A one-dimensional cluster A₃B with contact forces

The real line holds three bosons A of mass 5 and one particle B of mass 1. H = Σpᵢ²/2mᵢ + Σgᵢⱼδ(xᵢ − xⱼ) over six pairs (ħ = 1), where g(AA) = 0 and g(AB) = −1. Is A₃B stable, and where is the bottom E of its spectrum?

Decimal bounds, including those on the margin of stability, are rounded outwards (lower ones down, upper ones up). Percentages come from the printed bounds.

A pair of reduced mass μ has the cusp exp(−κ|x|), with κ = −μg: κ(AA) = 0 × 5/2 = 0 and κ(AB) = 1 × 5/6 = 5/6. So AB is bound at −½ × 5/6 × 1 = −5/12.

Hall–Post: the internal kinetic energy is the sum of the pairs' relative ones with weights (mᵢ + mⱼ)/16, and each weight divides that pair's energy. That gives E ≥ −3 × (5/12)/(3/8) = −10/3 ≥ −3.3334.

Barta: E is at least the least Hψ/ψ of any positive ψ. The product ψ of the six cusps cancels every δ, and decays in each gap at the rate a = Σκ of the pairs spanning it. With vᵢ = −∂ᵢ ln ψ/mᵢ, the two orderings up to reflection have
ordering | a | v | Hψ/ψ = −Σ½mv² | probability
AAAB | 5/6, 5/3, 5/2 | −1/6, −1/6, −1/6, 5/2 | −5/72 − 5/72 − 5/72 − 25/8 = −10/3 | 1/4
AABA | 5/6, 5/3, 5/6 | −1/6, −1/6, 5/6, 1/6 | −5/72 − 5/72 − 25/72 − 5/72 = −5/9 | 3/4
The least value, in AAAB, proves E ≥ −10/3 ≥ −3.3334. The probabilities go as 1/Πa, and averaging gives E ≤ −5/4 = −1.2500.

The v need not be a gradient. Squaring ∂ᵢ + mᵢvᵢ proves E ≥ −max Σ½mv² whenever the separation speeds of two neighbours, before and after their exchange, add up to at least −2g: 0 for AA and 2 for AB. The optimum rounds to this, with v reversed and negated in mirror images.
ordering | v | Σ½mv²
AAAB | −0.12, −0.12, −0.12, 1.88 | 1.8752
AABA | −0.38, −0.38, 0.62, 0.62 | 1.8752
In AAAB, for instance, AA has 2 × 0 = 0 and AB has 2 + 0 = 2 with AABA. Hence E ≥ −1.8752.

For an upper bound, let the rate in a gap depend freely on the two groups that it separates: a = 1.7 for A–A₂B, 2 for B–A₃ and 2.4 for A₂–AB.
ordering | probability | v | Σ½mv² | contacts Σga
AAAB | 0.4595 | −0.34, −0.14, 0.08, 2 | 2.354 | −2
AABA | 0.5405 | −0.34, −0.14, 0.7, 0.34 | 0.8720 | −2.4 − 1.7 = −4.1
The unrounded entries give E ≤ −1.5822, and sums of 3, 8 and 24 such functions, with identical particles told apart and then symmetrized, give −1.6254, −1.6428 and −1.6480 (1.3 s).

Against E ≤ −1.6480, relative gaps are 102% for Hall–Post, 102% for Barta and 14% for the unrounded v, whose bound is −1.8750 (8 ms). Uncertified, the optimum's multipliers (and the trial state) give probability 0.375 (0.503) to AABA and 0.625 (0.497) to AAAB, while ⟨δ⟩ is 0.63 (0.88) for AA and 1.25 (1.10) for AB.

The same bound on the fragments gives thresholds of at least −1.0734 for A + A₂B, −5/12 for A₂ + AB and 0 for B + A₃. So A₃B is stable, by at least 0.5746, or about 35% of |E|.